Boundary terms in a cluster bound for the Kondo lattice model on the square lattice at n = 3/4

Spin-½ electrons move on an infinite two-dimensional lattice. Each site i also has a localized spin ½, labelled i′. The bond vectors, in the lattice basis, are (1,0), (0,1). Each site has four bonds.

  H = −Σ_bonds t T_ij + Σ_sites J_K S_i·S_i′,

with T_ij = Σ_σ (c†_iσ c_jσ + h.c.), n_i = n_i↑ + n_i↓ and S_i the spin at i. Here t = 1 and J_K = −8. There are n = 3/4 electrons per site, and e is the ground-state energy per site.

Take the cluster 00 01 02 11, with sites numbered 1 to 4 in that order. Sites are named by position, so 10 is the site at (1,0). Which equalities between the means of equivalent operators raise its lower bound on e most, starting from equal weights?

Bounds are rounded outwards (lower ones down, upper ones up). Gaps and percentages come from the printed numbers.

Averaging a ground state over the lattice's symmetries keeps its energy and gives equivalent terms equal means. So if a cluster operator h has the same total coefficient, for each type of term, as one cell of H − μ Σ n_i, then e − 0.75μ = ⟨h⟩, which is at least the lowest level λ of h over all sectors of particle number and Sᶻ. Each bound has its own best μ, and a cluster's means refer to a mixture of the lowest states of h with the right density. The cluster has the bonds 12 23 24. Equal weights give
  h = −(2/3)(T_12 + T_23 + T_24) − 2(S_1·S_1′ + S_2·S_2′ + S_3·S_3′ + S_4·S_4′) − μ[0.25(n_1 + n_2 + n_3 + n_4)],
and e ≥ −3.1984 at μ ≈ −1.82. The largest sector has 346 states. Some of the means that should agree are (uncertified)
  S_1·S_1′ 0.152, S_2·S_2′ 0.106, S_4·S_4′ 0.152;
  n_1 0.705, n_2 0.886, n_4 0.705.

Upper bounds come from trial states. Uncorrelated sites, filled at random so as to minimize just the on-site terms, have energy −1.5. A Fermi sea among frozen local spins (hardly any net spin) gives e ≤ −2.3153. Separate strips holding 3/4 of the bonds, in matrix-product states of bond dimension 50, give e ≤ −2.2693. A gap is the distance from a lower bound to −2.3153, relative to the energy −1.5 + 2.3153 = 0.8153 gained over the uncorrelated sites.

If operators F and G are equivalent in the lattice, a multiple of F − G may be added to h, and the best one forces ⟨F⟩ = ⟨G⟩. Below, operators are averaged over the permutations generated by (1 3). We write d_i = n_i↑ n_i↓, X_ij = Σ_σ (c†_iσ c_jσ + h.c.) n_i,−σ and S_ij = ½ c†_i σ c_j + h.c. (σ being the Pauli matrices). For the five types of operator whose means disagree most, among simple ones on up to three orbitals, imposing just the most violated relation gives
  n_2 − n_1, with mean 0.181: e ≥ −3.1964;
  X_21 − X_12, with mean 0.165: e ≥ −3.1827;
  S_1′·S_2 − S_2′·S_4, with mean 0.143: e ≥ −3.1981;
  d_2 − d_1, with mean 0.127: e ≥ −3.1367;
  n_1 S_1′·S_2 − n_2 S_2′·S_4, with mean 0.089: e ≥ −3.1982.
Each step below makes such trials and keeps the best, reoptimizing all coefficients. An arrow is a translation, and ~ another symmetry.
step | F | G | their sites | ⟨F⟩, ⟨G⟩ before | both after | lower bound | its rise as a share of the starting gap
1 | d_2 | d_1 | 01 → 00 | 0.168, 0.041 | 0.090 | −3.1367 | 7.0%
2 | n_1 | n_4 | 00 → 11 | 0.936, 0.391 | 0.763 | −3.1184 | 2.1%
3 | n_4 T_12 | n_1 T_24 | 11 00 01 ~ 00 01 11 | 0.713, 0.618 | 0.666 | −3.1150 | 0.4%
4 | X_12 | X_21 | 00 01 ~ 01 00 | 0.368, 0.299 | 0.294 | −3.1014 | 1.5%
5 | n_2 S_1′·S_2′ | n_4 S_2′·S_4′ | 01 00 ~ 11 01 | 0.064, −0.248 | −0.026 | −3.0988 | 0.3%
6 | S_4·S_4′ | S_2·S_2′ | 11 → 01 | 0.164, 0.106 | 0.137 | −3.0572 | 4.7%
7 | S_2·S_4′ | S_2′·S_4 | 01 11 ~ 01 11 | −0.054, −0.155 | −0.057 | −3.0551 | 0.2%
8 | S_2′·S_24 | S_4′·S_24 | 01 11 ~ 11 01 | 0.063, 0.033 | 0.052 | −3.0535 | 0.2%
9 | n_2 | n_4 | 01 → 11 | 0.774, 0.742 | 0.750 | −3.0517 | 0.2%
10 | S_1′·S_12 | S_2′·S_24 | 00 01 ~ 01 11 | 0.070, 0.057 | 0.064 | −3.0502 | 0.2%
11 | S_2′·S_4 | S_1′·S_2 | 01 11 ~ 00 01 | −0.020, −0.039 | −0.032 | −3.0486 | 0.2%
12 | T_24 | T_12 | 01 11 ~ 00 01 | 0.968, 0.957 | 0.960 | −3.0477 | 0.1%

At step 6 the largest mismatch, 0.072 between n_1 and n_2, would have gained 0.0067, against 0.0416 for the one kept. Steps 1, 3, 4, 5, 7, 8, 10 and 11 bring in operators that h did not contain. Rounded to three decimals, the final certificate, at μ = −1.54, adds to h
  1.865(d_2 − d_1) + 0.27(n_1 − n_4) + 0.083(n_4 T_12 − n_1 T_24) + 0.366(X_12 − X_21) + 0.02(n_2 S_1′·S_2′ − n_4 S_2′·S_4′) + 1.842(S_4·S_4′ − S_2·S_2′) + 0.176(S_2·S_4′ − S_2′·S_4) + 0.367(S_2′·S_24 − S_4′·S_24) + 0.188(n_2 − n_4) + 0.44(S_1′·S_12 − S_2′·S_24) + 0.179(S_2′·S_4 − S_1′·S_2) + 0.14(T_24 − T_12).
With 0, 1, 2, … electrons the lowest levels are about 0.00, −1.37, −1.892, −1.893, −1.885, −1.82, −1.69, −0.86, 3.05. The proved minimum gives e ≥ −1.8928 − 1.54 × 0.75 = −3.0478. A separate certificate, not shown, has less rounded coefficients, and its own minimum over all particle numbers gives −3.0477.

Optimizing the weights of H's terms imposes 5 relations and gives −3.0612. Whole families (on any orbitals, primed or not), with P_ij = c†_i↑ c†_i↓ c_j↓ c_j↑ + h.c., Y_ij = Σ_σ (c†_iσ c_jσ + h.c.)(n_i,−σ − n_j,−σ)² and R_kij = c†_k↑ c†_k↓ (c_i↓ c_j↑ + c_j↓ c_i↑) + h.c., add to that:
family | more relations | lower bound | share of that gap closed
+ d_k S_i·S_j | 17 | −3.0406 | 2.8%
+ n_k S_i·S_j | 17 | −3.0412 | 2.7%
+ n_i d_j | 4 | −3.0418 | 2.6%
+ S_i·S_j | 6 | −3.0486 | 1.7%
+ S_k·S_ij | 6 | −3.0492 | 1.6%
+ X_ij | 4 | −3.0513 | 1.3%
+ d_i | 2 | −3.0596 | 0.2%
+ the families on up to two orbitals together | 20 | −3.0400 | 2.8%
+ the families on up to three orbitals together | 63 | −3.0361 | 3.4%
The single families' largest mismatches at the optimized weights are d_2 S_1′·S_2′ −0.013 against d_1 S_1′·S_2′ −0.025; n_2 S_1′·S_2′ −0.115 against n_1 S_1′·S_2′ −0.230; n_1 d_2 0.025 against n_2 d_1 0.008; S_1′·S_2 −0.064 against S_1·S_2′ −0.211; S_2′·S_12 0.065 against S_1′·S_12 0.038; X_12 0.374 against X_21 0.309; d_2 0.075 against d_1 0.068.
The families n_i n_j, P_ij, Y_ij, d_i d_j, n_k T_ij, R_kij and d_k T_ij, with seven relations in all, gain next to nothing alone and have no row. The last row took 7 s from a warm start, and the twelve chosen relations reach 93% of its gain over their starting point.

The gap 0.7208 of the best bound splits among the terms of H by the difference of their uncertified means:
term | coefficient per site | mean in the bound | in the best trial state | part of the gap
S_i·S_i′ | −8 | 0.1418 | 0.1460 | −0.0336
T_ij | −2 | 0.9507 | 0.5735 | 0.7544

Result: −3.0361 ≤ e ≤ −2.3153, a gap of 88%. The lower bound comes from adding the families on up to three orbitals together, by a separate certificate that is not shown.